Stretching zero-point energy of FMgCl

Consider the 2 bonds of FMgCl, leaving out all other motion: 1 is Mg–F (1.750 Å, a = 1.71 Å⁻¹); 2 is Mg–Cl (2.176 Å, a = 1.36 Å⁻¹). With Δrᵢ a bond's extension and aᵢ its Morse parameter, let xᵢ = aᵢΔrᵢ ∈ ℝ, pᵢ = −i∂/∂xᵢ and yᵢ = 1 − exp(−xᵢ). Wilson's kinetic matrix and B3LYP/def2-TZVPP force constants, rounded and without couplings under 0.4%, give symmetric matrices g and f. In cm⁻¹, H = p·gp + y·fy, with

p·gp = 4.65p₁² + 2.19p₂² − 3.3p₁p₂,
y·fy = 29400y₁² + 28200y₂² + 1500y₁y₂.

Bound its lowest eigenvalue E. All claims are about this model, not about experiment.

Bounds, including any figure marked "at least" or "at most", are rounded outwards (lower ones down, upper ones up); within lower bounds, ε and d·η/2 are rounded up, and the bonds' energies down. The percentages below come from the printed numbers.

Uncoupled, each bond would be a Morse oscillator with energy √(gᵢᵢfᵢᵢ) − gᵢᵢ/4, in all 368.581 + 247.964 = 616.545. Since |2gᵢⱼpᵢpⱼ| ≤ ε(gᵢᵢpᵢ² + gⱼⱼpⱼ²) for ε = |gᵢⱼ|/√(gᵢᵢgⱼⱼ), and likewise for f, paying for the cross terms leaves the shares (0.482, 0.482) of the gᵢᵢ and (0.973, 0.973) of the fᵢᵢ. So E ≥ 252.64 + 169.92 = 422.56, and with one quantum in bond 2 the next level is at least 760.82.

Completing a square with any vector field F(x) gives p·gp ≥ div F − F·g⁻¹F. Take F = N(y − η) for a matrix N with diagonal d, so that div F = Σdᵢ(1 − yᵢ), and put η = f⁻¹d/2. What remains is a quadratic form, and

E ≥ tr N − d·η/2 whenever f − Nᵀg⁻¹N ⪰ 0.

For N = diag(275.4, 162.5) that matrix has the pivots 7140, 20.2, and E ≥ 437.9 − 0.86. The choice N = √(gf) makes the matrix vanish. Its trace is half the sum of the harmonic frequencies 397.5, 791.2, which before their rounding is at least 594.339. It has d = (360.22, 234.11) and η = (0.00602, 0.00399), whose unrounded values give d·η/2 ≤ 1.553. A rounded version that passes the test exactly is N = [360.22, −72.42; −78.86, 234.11], which gives 592.777.

From above, take the product of exp(−bᵢ(1 − mᵢ)xᵢ + bᵢyᵢ), with b = (79.51, 113.5) and means ⟨y⟩ = m = (0.00618, 0.00424). Its energy is 307.47 (kinetic) + 307.44 (variances) + 1.67 (m·fm). Ritz's method multiplies it by polynomials in y. Each distance below is to the best opposite bound, 592.8275 or 592.8344, relative to the anharmonic correction 1.553.

method | bound | distance | time
N diagonal | ≥ 437.04 | 10000% | 30 ms
N full (4 entries) | ≥ 592.786 | 3.1% | 2 ms
degree 0 (1 function) | ≤ 616.6 | 1530% | 10 ms
degree 2 (6 functions) | ≤ 594.0 | 75% | 10 ms
degree 4 (15 functions) | ≤ 592.902 | 4.8% | 10 ms
degree 6 (28 functions) | ≤ 592.839 | 0.74% | 10 ms
degree 8 (45 functions) | ≤ 592.8344 | 0.44% | 10 ms

Temple's inequality, with the variance 1.134 at degree 8 and the next level's bound 760.82, gives E ≥ 592.8275. That beats the full N. So 592.8275 ≤ E ≤ 592.8344 for FMgCl, and the uncoupled value is too high by at least 23.

Relative to the diagonal, bonds 1 and 2 are coupled by −0.517 in g and 0.026 in f, and their y's have correlation −0.284 in the Ritz state. Ignoring it costs at most 160 from below (N diagonal) and at most 24 from above (a product).

Gaps and ratios use the printed bounds unless stated. Intermediate decimals and uncertified values are each rounded from full precision. The final lower bound is from Temple's inequality. The rounded N that is printed proves less.